Two-electron density-matrix bounds for H₃SiNH with N–H1 at 1.7 Å, (5e, 5o)

The model geometry is Cs, with these bond lengths in Å: Si–N 1.76; N–H1 1.02; Si–H2 1.50; Si–H3, Si–H4 1.49. Angles: H2–Si–N 117°, H3–Si–N 107°, H1–N–Si 117°. Dihedrals: H3–Si–N–H1 −122°, H2–Si–N–H1 0°. From there N–H1 is set to 1.7 Å, the pieces moving rigidly. H is the Coulomb Hamiltonian of 5 electrons in the 5 natural orbitals of a ²A″ CASSCF/def2-SVP solution, with 10 inner orbitals (8 a′, 2 a″) kept full. This finite model is defined by its integrals in double precision, and its lower bounds say nothing about the continuum.

Orbitals (Cs labels; main atomic weights):
1 (a′): σ(Si–N); N 2p 64%, Si 3p 20%
2 (a′): σ(N–H1); N 2p 52%, H1 1s 44%
3 (a″): N 2p
4 (a′): σ*(N–H1); H1 1s 54%, N 2p 42%
5 (a′): σ*(Si–N); Si 3p 36%, N 2p 19%, Si 3s 18%, non-valence 16%

The determinant Φ with occupations |22100⟩ and unpaired spins up lies at −345.3928 hartree. E is H's lowest doublet eigenvalue, in millihartree (mEh) from there, and −E will be called the correlation energy. How closely does each positivity condition bound E, and what does it forbid?

Energy bounds are rounded outwards (lower ones down, upper ones up). The gaps and percentages that follow come from the printed numbers, and are rounded down where marked ≥.

⟨H⟩ is linear in the one- and two-electron density matrices (the moments), so its minimum under conditions that every state obeys is a lower bound, here certified in interval arithmetic. The minimizing moments are called the optimum. With annihilators a, occupations n = a†a and their total N, ⟨B†B⟩ ≥ 0 for any linear combination B of monomials aa (D), a†a† (Q) or a†a (G). For aaa (T1) or a†aa (T2), the three-electron terms cancel in ⟨B†B + BB†⟩ ≥ 0. With S_z = S = 1/2, the sum rules are ⟨X(N↑ − 3)⟩ = ⟨X(N↓ − 2)⟩ = ⟨XS₊⟩ = 0 for X = 1 or a†a. They fix 3 ↑↑, 6 ↑↓ and 1 ↓↓ electron pairs, and 1, 6 and 3 hole pairs. The 273 distinct moments fill blocks of these sizes.
operators | A′ | A″
D, Q, ΔS_z = 0 | 17 | 8
D, Q, ΔS_z = ±1 | 6 | 4
G, ΔS_z = 0 | 34 | 16
G, ΔS_z = ±1 | 17 | 8
T1, ΔS_z = ±1/2 | 28 | 22
T1, ΔS_z = ±3/2 | 4 | 6
T2, ΔS_z = ±1/2 | 104 | 71
T2, ΔS_z = ±3/2 | 28 | 22

H couples Φ by V = 187 mEh to a function with occupations |20120⟩ that lies Δ = 549 above it, so those two alone reach about Δ/2 − √(V² + Δ²/4) = −58. Full CI (35 ²A″ functions) gives a state Ψ with the leading weights |22100⟩ 0.885, |20120⟩ 0.078, |21110⟩ 0.023, |02102⟩ 0.0073, |11111⟩ 0.0043, |12101⟩ 0.0013 and occupations 1.976, 1.815, 1.000, 0.186, 0.023. Ψ proves E ≤ −84.3018 and is numerically exact, so a lower bound's gap to that is its own slack. Among cheaper upper bounds, CISD (26 functions) gives −81.6 and CISDT (34 functions) gives −82.2, with excitations counted by orbital occupations.

In the ladder, Pauli caps each spin orbital at one electron. An eigenvalue is the least value of a condition's mean square over B with coefficients of norm 1, and the last column has those below −10⁻⁵ of the next two conditions, at each optimum.
conditions | E ≥ | gap | gap over −E | seconds | eigenvalues
D | −1016 | 931.6982 | 1105% | 0.03 | Q −1.5, G −3.8
D+Pauli | −631 | 546.6982 | 649% | 0.03 | Q −0.95, G −2.5
DQ | −172.7 | 88.3982 | 105% | 0.04 | G −0.34, T1 −0.16
DG | −88.64 | 4.3382 | 5.1% | 0.1 | Q −0.025, T1 −0.025
DQG | −87.05 | 2.7482 | 3.3% | 0.1 | T1 −0.0037, T2 −0.0062
DQG+T1 | −84.686 | 0.3842 | 0.46% | 0.2 | T2 −0.0012
DQG+T2 | −84.3501 | 0.0483 | 0.057% | 0.9 | –
DQG+T1+T2 | −84.3489 | 0.0471 | 0.056% | 0.8 | –

D alone lets orbital 1 [σ(Si–N)] hold 2.24 electrons, and Pauli closes 41% of the D gap.

The D+Pauli optimum violates Q, for example on orbital 1 [σ(Si–N)]. For B = a†₁↑a†₁↓, B†B = (1−n₁↑)(1−n₁↓) = 1 − n₁↑ − n₁↓ + n₁↑n₁↓ has the mean 0.009 in Ψ, but −0.790 in that optimum. In all, Q closes 84% of the D+Pauli gap. Imposing this inequality alone gives E ≥ −536, or 21% of the gain from Q.

The DQ optimum violates G, for example on orbitals 1 [σ(Si–N)], 2 [σ(N–H1)], 4 [σ*(N–H1)] and 5 [σ*(Si–N)]. Take B₁ = a†₄↑a₂↑, B₂ = a†₂↓a₄↓ and B₃ = a†₁↓a₅↓.
rounded mean of | Ψ | DQ
B₁†B₁ = n₂↑(1−n₄↑) = n₂↑ − n₂↑n₄↑ | 0.899 | 0.899
B₂†B₂ = (1−n₂↓)n₄↓ = n₄↓ − n₂↓n₄↓ | 0.084 | 0.084
B₃†B₃ = (1−n₁↓)n₅↓ = n₅↓ − n₁↓n₅↓ | 0.011 | 0.051
B₁†B₂ = a†₂↑a₄↑a†₂↓a₄↓ = a†₂↑a†₂↓a₄↓a₄↑ | −0.265 | −0.282
B₁†B₃ = a†₂↑a₄↑a†₁↓a₅↓ = −a†₁↓a†₂↑a₅↓a₄↑ | 0.038 | 0.227
B₂†B₃ = a†₄↓a₂↓a†₁↓a₅↓ = −a†₁↓a†₄↓a₅↓a₂↓ | −0.015 | 0.004
For B = B₁ + 2B₂ − 2B₃, the last column gives ⟨B†B⟩ = 0.899 + 4×0.084 + 4×0.051 − 4×0.282 − 4×0.227 − 8×0.004 = −0.629, against 0.187 in Ψ. In all, G closes 97% of the DQ gap. Imposing this 3×3 block alone gives E ≥ −161.5, or 13% of the gain from G. All of G on these 4 orbitals gives E ≥ −88.57, or 98% of that gain.

The DG optimum violates Q, for example on orbitals 1 [σ(Si–N)], 2 [σ(N–H1)] and 4 [σ*(N–H1)]. Take B₁ = a†₄↑a†₄↓, B₂ = a†₂↑a†₂↓ and B₃ = a†₁↑a†₁↓.
rounded mean of | Ψ | DG
B₁†B₁ = (1−n₄↑)(1−n₄↓) = 1 − n₄↑ − n₄↓ + n₄↑n₄↓ | 0.893 | 0.890
B₂†B₂ = (1−n₂↑)(1−n₂↓) = 1 − n₂↑ − n₂↓ + n₂↑n₂↓ | 0.079 | 0.081
B₃†B₃ = (1−n₁↑)(1−n₁↓) = 1 − n₁↑ − n₁↓ + n₁↑n₁↓ | 0.009 | 0.011
B₁†B₂ = a₄↓a₄↑a†₂↑a†₂↓ = a†₂↑a†₂↓a₄↓a₄↑ | −0.265 | −0.268
B₁†B₃ = a₄↓a₄↑a†₁↑a†₁↓ = a†₁↑a†₁↓a₄↓a₄↑ | −0.013 | −0.048
B₂†B₃ = a₂↓a₂↑a†₁↑a†₁↓ = a†₁↑a†₁↓a₂↓a₂↑ | 0.004 | −0.008
For B = B₁ + 3B₂ + 3B₃, the last column gives ⟨B†B⟩ = 0.890 + 9×0.081 + 9×0.011 − 6×0.268 − 6×0.048 − 18×0.008 = −0.322, against 0.089 in Ψ. In all, Q closes 37% of the DG gap. Imposing this 3×3 block alone gives E ≥ −88.11, or 33% of the gain from Q. All of Q on these 3 orbitals gives E ≥ −87.83, or 51% of that gain.

The DQG optimum violates T1, for example on orbitals 1 [σ(Si–N)], 3 [N 2p] and 5 [σ*(Si–N)]. Take B₁ = a₅↓a₅↑a₃↑ and B₂ = a₅↑a₃↓a₁↑ (braces are anticommutators).
rounded mean of | Ψ | DQG
{B₁†, B₁} = n₃↑n₅↑n₅↓ + (1−n₃↑)(1−n₅↑)(1−n₅↓) = 1 − n₃↑ − n₅↑ − n₅↓ + n₃↑n₅↑ + n₃↑n₅↓ + n₅↑n₅↓ | 0.0236 | 0.0249
{B₂†, B₂} = n₁↑n₃↓n₅↑ + (1−n₁↑)(1−n₃↓)(1−n₅↑) | 0.0016 | 0.0002
{B₁†, B₂} = −[n₅↑ + (1−n₅↑)]a†₃↑a†₅↓a₃↓a₁↑ = −a†₃↑a†₅↓a₃↓a₁↑ | 0.0051 | 0.0072
In the last column the cross term's size exceeds the Cauchy–Schwarz limit √(0.0249×0.0002) = 0.0022. For B = B₁ − 3B₂, ⟨B†B + BB†⟩ = 0.0249 + 9×0.0002 − 6×0.0072 = −0.0165, against 0.0074 in Ψ. In all, T1 closes 86% of the DQG gap. Imposing this 2×2 block alone gives E ≥ −86.86, or 8.0% of the gain from T1. All of T1 on these 3 orbitals gives E ≥ −86.75, or 13% of that gain.

The DQG optimum violates T2, for example on orbitals 1 [σ(Si–N)], 3 [N 2p] and 5 [σ*(Si–N)]. Take B₁ = a†₃↑a₃↓a₁↓ and B₂ = a†₁↑a₅↓a₁↓.
rounded mean of | Ψ | DQG
{B₁†, B₁} = n₁↓(1−n₃↑)n₃↓ + (1−n₁↓)n₃↑(1−n₃↓) = n₃↑ − n₁↓n₃↑ + n₁↓n₃↓ − n₃↑n₃↓ | 0.0263 | 0.0269
{B₂†, B₂} = (1−n₁↑)n₁↓n₅↓ + n₁↑(1−n₁↓)(1−n₅↓) | 0.0018 | 0.0000
{B₁†, B₂} = −[n₁↓ + (1−n₁↓)]a†₁↑a†₃↓a₅↓a₃↑ = −a†₁↑a†₃↓a₅↓a₃↑ | 0.0051 | 0.0072
In the last column B₂ has a mean square of about zero, which by Cauchy–Schwarz leaves no room for such a cross term. For B = B₁ − 3B₂, ⟨B†B + BB†⟩ = 0.0269 + 9×0.0000 − 6×0.0072 = −0.0163, against 0.0119 in Ψ. In all, T2 closes 98% of the DQG gap. Imposing this 2×2 block alone gives E ≥ −86.92, or 4.8% of the gain from T2. All of T2 on these 3 orbitals gives E ≥ −86.71, or 13% of that gain.

The DQG+T1 optimum violates T2, for example on orbitals 1 [σ(Si–N)], 2 [σ(N–H1)], 3 [N 2p], 4 [σ*(N–H1)] and 5 [σ*(Si–N)]. Take B₁ = a†₃↑a₅↓a₃↓, B₂ = a†₄↑a₄↓a₁↓, B₃ = a†₂↑a₂↓a₁↓ and B₄ = a†₅↑a₅↓a₁↓, with {B₁†, B₂} = {B₁†, B₃} = 0.
rounded mean of | Ψ | DQG+T1
{B₁†, B₁} = (1−n₃↑)n₃↓n₅↓ + n₃↑(1−n₃↓)(1−n₅↓) = n₃↑ − n₃↑n₃↓ − n₃↑n₅↓ + n₃↓n₅↓ | 0.972908 | 0.972198
{B₂†, B₂} = n₁↓(1−n₄↑)n₄↓ + (1−n₁↓)n₄↑(1−n₄↓) | 0.006993 | 0.007178
{B₃†, B₃} = n₁↓(1−n₂↑)n₂↓ + (1−n₁↓)n₂↑(1−n₂↓) | 0.004762 | 0.004693
{B₄†, B₄} = n₁↓(1−n₅↑)n₅↓ + (1−n₁↓)n₅↑(1−n₅↓) | 0.001693 | 0.001684
{B₁†, B₄} = −[n₅↓ + (1−n₅↓)]a†₃↓a†₅↑a₃↑a₁↓ = −a†₃↓a†₅↑a₃↑a₁↓ | 0.030024 | 0.030385
{B₂†, B₃} = [n₁↓ + (1−n₁↓)]a†₂↑a†₄↓a₄↑a₂↓ = a†₂↑a†₄↓a₄↑a₂↓ | 0.002362 | 0.002336
{B₂†, B₄} = [n₁↓ + (1−n₁↓)]a†₄↓a†₅↑a₅↓a₄↑ = a†₄↓a†₅↑a₅↓a₄↑ | −0.001476 | −0.001564
{B₃†, B₄} = [n₁↓ + (1−n₁↓)]a†₂↓a†₅↑a₅↓a₂↑ = a†₂↓a†₅↑a₅↓a₂↑ | 0.000716 | 0.000775
For B = B₁ − 10B₂ + 10B₃ − 30B₄, the last column gives ⟨B†B + BB†⟩ = 0.972198 + 100×0.007178 + 100×0.004693 + 900×0.001684 − 60×0.030385 − 200×0.002336 − 600×0.001564 − 600×0.000775 = −0.018802, against 0.083068 in Ψ. In all, T2 closes 88% of the DQG+T1 gap. Imposing this 4×4 block alone gains next to nothing.

The optima's moments, here and above, are uncertified. In this selection, n with no arrow counts both spins, and S is an orbital's spin.
rounded mean of | Ψ | DQG+T1+T2 | DQG+T1 | DQG | DQ
n₁ | 1.976 | 1.976 | 1.976 | 1.974 | 1.883
n₂ | 1.815 | 1.815 | 1.814 | 1.810 | 1.815
n₃ | 1.000 | 1.000 | 1.000 | 1.000 | 1.004
n₄ | 0.186 | 0.186 | 0.186 | 0.190 | 0.185
n₅ | 0.023 | 0.023 | 0.024 | 0.026 | 0.113
a†₄↑a†₄↓a₂↓a₂↑ | −0.265 | −0.265 | −0.265 | −0.268 | −0.282
a†₅↑a†₅↓a₁↓a₁↑ | −0.091 | −0.091 | −0.092 | −0.098 | −0.233
a†₄↑a†₄↓a₁↓a₁↑ | −0.013 | −0.013 | −0.013 | −0.029 | −0.024
S₂·S₃ | −0.012 | −0.012 | −0.012 | −0.012 | −0.001
S₃·S₄ | −0.011 | −0.011 | −0.011 | −0.012 | 0.002

So −84.3489 ≤ E ≤ −84.3018. CISD provably holds at least 81.6/87.05 ≥ 93.7% of the correlation energy by DQG, and 81.6/84.3489 ≥ 96.7% by DQG+T1+T2.